Weighted clusters for the spin-1 bilinear-biquadratic model on the J₁–J₂ triangular lattice, J = (1, 0.2), b = 0.5

Spins 1 sit on the infinite J₁–J₂ triangular lattice. Its 2D cell has one site (A), and A(1,0) is A shifted by (1,0) cells. Each cell's six bonds form two symmetry classes:
class 1, J₁ = 1: A–A(1,0), A–A(0,1), A–A(1,−1) (first neighbours, making a connected net)
class 2, J₂ = 0.2: A–A(1,1), A–A(2,−1), A–A(1,−2) (second neighbours, making separate nets)
H = Σ J [Sᵢ·Sⱼ + b (Sᵢ·Sⱼ)²] counts each bond once, with b = 0.5 and ħ = 1. Bound the ground-state energy per site, e.

Bounds are rounded outwards (lower ones down, upper ones up), and a tiny safety margin can shift even round values. Gaps and percentages come from the printed numbers.

Let c₁, c₂ be the means of ⟨S·S⟩ over each class and q₁, q₂ those of ⟨(S·S)²⟩ over each class. Then e = 3c₁ + 0.6 c₂ + 1.5 q₁ + 0.3 q₂. One bond has S·S = −2, −1, 1 at total spin 0, 1, 2, with levels 0, −0.5, 1.5 in class 1; 0, −0.1, 0.3 in class 2. Term by term, e ≥ −3 × 0.5 − 3 × 0.1 = −1.8000.

Any state bounds e from above. These repeat a unit along the given cell vectors, perhaps with commuting or disjoint gates on top, so that interval arithmetic can evaluate them on the infinite lattice.
optimized unit | repeated by | e ≤
four unentangled spins | (2,0) (0,2) | 1.4 + 10⁻⁶
one 10-site and one 6-site cluster | (4,−4) (2,2) | 1.1895
one 10-site and one 6-site cluster joined by four 3-site gates | (4,−4) (2,2) | 1.1235

For Anderson's cluster bound, spread one cell's total couplings, 3 for c₁, 0.6 for c₂, 1.5 for q₁ and 0.3 for q₂, over the matching terms in a cluster, to make an operator W. Averaged over its symmetry copies, ⟨W⟩ = e in the ground state, so e ≥ λ for its lowest eigenvalue λ. The weights can be tuned, and other terms added with weights that cancel over equivalent places, since neither changes that average. These are six of 42 clusters tried with tuned weights, each the best trade-off of bound and simplicity in its size range, except III, picked as a weaker contrast:
I, a tetrahedron: A, A(1,0), A(0,1), A(1,1)
II, a class-1 triangle with two of its 18 neighbours: A, A(1,0), A(0,1), A(1,1), A(1,−1)
III, a class-2 triangle with three of its 22 neighbours: A, A(1,1), A(−1,2), A(1,0), A(−1,1), A(0,2)
IV, A with six of its twelve neighbours: A, A(1,0), A(−1,0), A(0,1), A(0,−1), A(1,−1), A(−1,1)
V, a class-1 triangle with five of its 18 neighbours: A, A(1,0), A(0,1), A(−1,1), A(1,1), A(1,−1), A(2,0), A(2,−1)
VI, a class-1 triangle with seven of its 18 neighbours: A, A(1,0), A(0,1), A(−1,1), A(1,1), A(1,−1), A(2,0), A(2,−1), A(0,−1), A(0,2)

The table has certified lower bounds on e, with the number of free weights in brackets. The gap is from a row's best bound to the best trial state's energy, relative to 1.2765, that state's depth below the infinite-temperature energy 2.4.
cluster | sites | bonds by class | equal weights | tuned weights | added pair terms | added four-site terms | gap | seconds
I | 4 | 5+1 | 0.2999 | 0.2999 (2) | none free | none free | 65% | <0.1
II | 5 | 7+2 | 0.2453 | 0.4614 (6) | none free | 0.4614 (7) | 52% | 0.1
III | 6 | 6+6 | −0.8258 | none free | none free | none free | 153% | <0.1
IV | 7 | 12+6 | 0.5228 | 0.6541 (2) | none free | none free | 37% | 0.2
V | 8 | 14+7 | 0.4656 | 0.7231 (20) | 0.7240 (24) | 0.7501 (87) | 29% | 6
VI | 10 | 18+11 | 0.4548 | 0.7880 (28) | 0.7921 (40) | not run | 26% | 30
On VI, tuned weights close 50% of the gap from 0.4548 and added pair terms 0.61%. The 5 sites of II beat the 6 of III by 1.2872.

Number the sites of IV from 1 to 7. Each row's terms share its weight evenly.
for | terms | equal weight | mean in a ground state of that W | tuned weight
c₁ | 1–2, 1–3, 1–4, 1–5, 1–6, 1–7 | 1.5 | −0.373 | 2.148
c₁ | 2–4, 2–6, 3–5, 3–7, 4–7, 5–6 | 1.5 | −0.653 | 0.852
c₂ | 2–5, 2–7, 3–4, 3–6, 4–6, 5–7 | 0.6 | −0.240 | 0.6
q₁ | 1–2, 1–3, 1–4, 1–5, 1–6, 1–7 | 0.75 | 1.208 | 1.066
q₁ | 2–4, 2–6, 3–5, 3–7, 4–7, 5–6 | 0.75 | 1.202 | 0.434
q₂ | 2–5, 2–7, 3–4, 3–6, 4–6, 5–7 | 0.3 | 1.326 | 0.3
Equal weights let c₁ be −0.653 on 2–4 but −0.373 on the equivalent 1–2. Tuning gives these two terms the weights 0.14 and 0.36, and both means become −0.471 in a mixture of the tuned W's lowest states. For total Sᶻ = 0, 1, 2, 3, 4, W's lowest levels are 0.6541, 0.6541, 0.6541, 0.8611, 1.2824, and no other sector goes below the least of them. With these rounded weights, interval Cholesky factorization proves W ≥ 0.6541, so e ≥ 0.6541.

The best lower bound is the table's entry for VI with added pair terms, whose certificate isn't printed. So 0.7921 ≤ e ≤ 1.1235, which is 0.2765 to 0.6079 below the unentangled state's 1.4.
uncertified mean | optimum of cluster VI | best trial state | difference × coefficient in e
c₁ | −0.4803 | −0.4024 | 0.2337
c₂ | −0.1339 | −0.2235 | −0.0538
q₁ | 1.2659 | 1.3598 | 0.1409
q₂ | 1.3814 | 1.4171 | 0.0107
The last column adds up to 0.3315, which differs from cluster VI's gap of 0.3314 owing to rounding.

Retuning cluster V, without added terms, at other values of b gives these bounds, beside its uncertified means:
b | e ≥ | c₁ | c₂ | q₁ | q₂
−0.1 | −2.4320 | −0.52 | −0.33 | 1.93 | 1.69
0.1 | −1.2300 | −0.51 | −0.37 | 1.44 | 1.44
0.3 | −0.2264 | −0.49 | −0.37 | 1.34 | 1.42
0.7 | 1.6346 | −0.45 | −0.26 | 1.23 | 1.33
0.9 | 2.5213 | −0.43 | −0.21 | 1.20 | 1.29
1.3 | 4.2478 | −0.40 | −0.16 | 1.18 | 1.24
Used as a trial state at another b, the original ground state has energy e + (3q₁ + 0.6 q₂)(b − 0.5), which can't be below that row's bound. Since e ≤ 1.1235, b = 1.3 gives 3q₁ + 0.6 q₂ ≥ (4.2478 − 1.1235)/0.8 ≥ 3.905 and b = 0.1 gives 3q₁ + 0.6 q₂ ≤ (−1.2300 − 1.1235)/(−0.4) ≤ 5.884.